Bottom of the lowest band, from local energies, in a tetragonal lattice with space group P4₂/ncm

A particle in the infinite continuum has H = −∇² + V, where

V = 0.2 C₁ + 0.5 C₂
C₁ = sin x sin 2z + sin y sin 2z
C₂ = cos x cos y cos z

The coordinates are the phases bᵢ·r of the cell's reciprocal basis, so ∇² = ∂x² + ∂y² + 0.25∂z², with energies in units of ħ²b₁²/2m. Reciprocal vectors G = (h, j, l) have integer entries, and |G|² = h² + j² + 0.25l². Bound the least energy E₀, which is measured from V's mean.

Bounds and percentage ranges are rounded outwards (lower limits down, upper ones up). Percentages come from the printed numbers.

Term by term V ≥ −(0.2×2 + 0.5×1) = −0.9, and subdividing the cell proves V ≥ v = −0.506. To improve on E₀ ≥ −0.506, write H = (∇ + ∇S)†·(∇ + ∇S) + ε, with S real and periodic. Here ε = V + ∇²S − |∇S|² is the local energy of exp(−S). The first term is nonnegative and annihilates exp(−S), so min ε ≤ E₀ ≤ max ε (Barta).

Build S from C₁ and C₂. Each symmetrized wave C below has −∇²C = tC, so its coefficient in ∇Cᵢ·∇Cⱼ is that in CᵢCⱼ times (tᵢ + tⱼ − t)/2.

wave | t | size at most
C₁ | 2 | 2
C₂ | 2.25 | 1
C₃ = cos 2z | 1 | 1
C₄ = sin x sin y | 2 | 1
C₅ = cos 2x + cos 2y | 4 | 2
C₆ = cos 4z | 4 | 1
C₇ = cos 2x cos 2z + cos 2y cos 2z | 5 | 2
C₈ = sin 2x cos y sin z + cos x sin 2y sin z | 5.25 | 2
C₉ = sin x sin y cos 4z | 6 | 1
C₁₀ = sin 2x cos y sin 3z + cos x sin 2y sin 3z | 7.25 | 2
C₁₁ = cos 2x cos 2y | 8 | 1
C₁₂ = cos 2x cos 4z + cos 2y cos 4z | 8 | 2
C₁₃ = cos 2x cos 2y cos 2z | 9 | 1

C₁² = 1/2 + C₄ − (1/4) C₅ − (1/2) C₆ − C₉ + (1/4) C₁₂, so |∇C₁|² = 1 + C₄ + C₉ − (1/2) C₁₂
C₁C₂ = (1/4) C₈ + (1/4) C₁₀, so ∇C₁·∇C₂ = −(1/8) C₈ − (3/8) C₁₀
C₂² = 1/8 + (1/8) C₃ + (1/8) C₅ + (1/8) C₇ + (1/8) C₁₁ + (1/8) C₁₃, so |∇C₂|² = 9/32 + (7/32) C₃ + (1/32) C₅ − (1/32) C₇ − (7/32) C₁₁ − (9/32) C₁₃

For S = s₁C₁ + s₂C₂, ε has mean −s₁² − 0.28125 s₂², and its terms include C₁ times 0.2 − 2 s₁ and C₂ times 0.5 − 2.25 s₂.

The coefficients 0.1 and 2/9 would make ∇²S cancel V. Tuned for a term-by-term estimate, S = 0.1 C₁ + 0.22 C₂ gives
ε = −0.0236125 + 0.005 C₂ − 0.0105875 C₃ − 0.01 C₄ − 0.0015125 C₅ + 0.0015125 C₇ + 0.0055 C₈ − 0.01 C₉ + 0.0165 C₁₀ + 0.0105875 C₁₁ + 0.005 C₁₂ + 0.0136125 C₁₃.
The waves add up to at most 0.11984 in size, so E₀ ≥ −0.1435.

Tuned for the true minimum, S = 0.094 C₁ + 0.21 C₂ gives
ε = −0.021239125 + 0.012 C₁ + 0.0275 C₂ − 0.009646875 C₃ − 0.008836 C₄ − 0.001378125 C₅ + 0.001378125 C₇ + 0.004935 C₈ − 0.008836 C₉ + 0.014805 C₁₀ + 0.009646875 C₁₁ + 0.004418 C₁₂ + 0.012403125 C₁₃.
At (0, π/2, 0), ε ≈ −0.0529, and subdivision proves −0.0605 ≤ ε ≤ 0.029 everywhere.

Since min ε is concave in S, it can be maximized numerically, and then proved by subdivision. The listed waves join S in order of their terms' sizes in the last ε above. The shortfall is measured from the upper end of −0.023882 ≤ E₀ ≤ −0.023881, which Ritz's method and a Schur complement give in 678 fully symmetric functions (the ground state is positive, so it has that symmetry).

waves in S | rounded coefficients of C₁, C₂ | E₀ ≥ | relative shortfall | time
C₁ and C₂ | 0.094, 0.21 | −0.0593 | 148% | 0.1 s
+ C₁₀, C₁₃ | 0.096, 0.22 | −0.0518 | 117% | 0.4 s
+ C₃, C₈, C₁₁ | 0.097, 0.22 | −0.0408 | 71% | 0.7 s
+ C₄, C₅, C₆, C₇, C₉, C₁₂ | 0.099, 0.22 | −0.0267 | 12% | 0.6 s
+ 13 more from the previous row's ε | 0.100, 0.22 | −0.02439 | 2.1% | 1.1 s

Add one wave to C₁ and C₂ and optimize again, for six of the eleven others. C₃ with a rounded coefficient of −0.012 gives E₀ ≥ −0.0526 (removing 19% of the shortfall), C₄ with −0.0086 gives −0.0568 (7.1%) and C₁₁ with 0.00040 gives −0.0584 (2.5%). C₈, C₁₀ and C₁₃ each remove little or nothing.

Second-order perturbation theory gives −0.2²×(1/2)/2 − 0.5²×(1/8)/2.25 ≈ −0.0238889, which is provably too low, by 0.028% to 0.034% of |E₀|.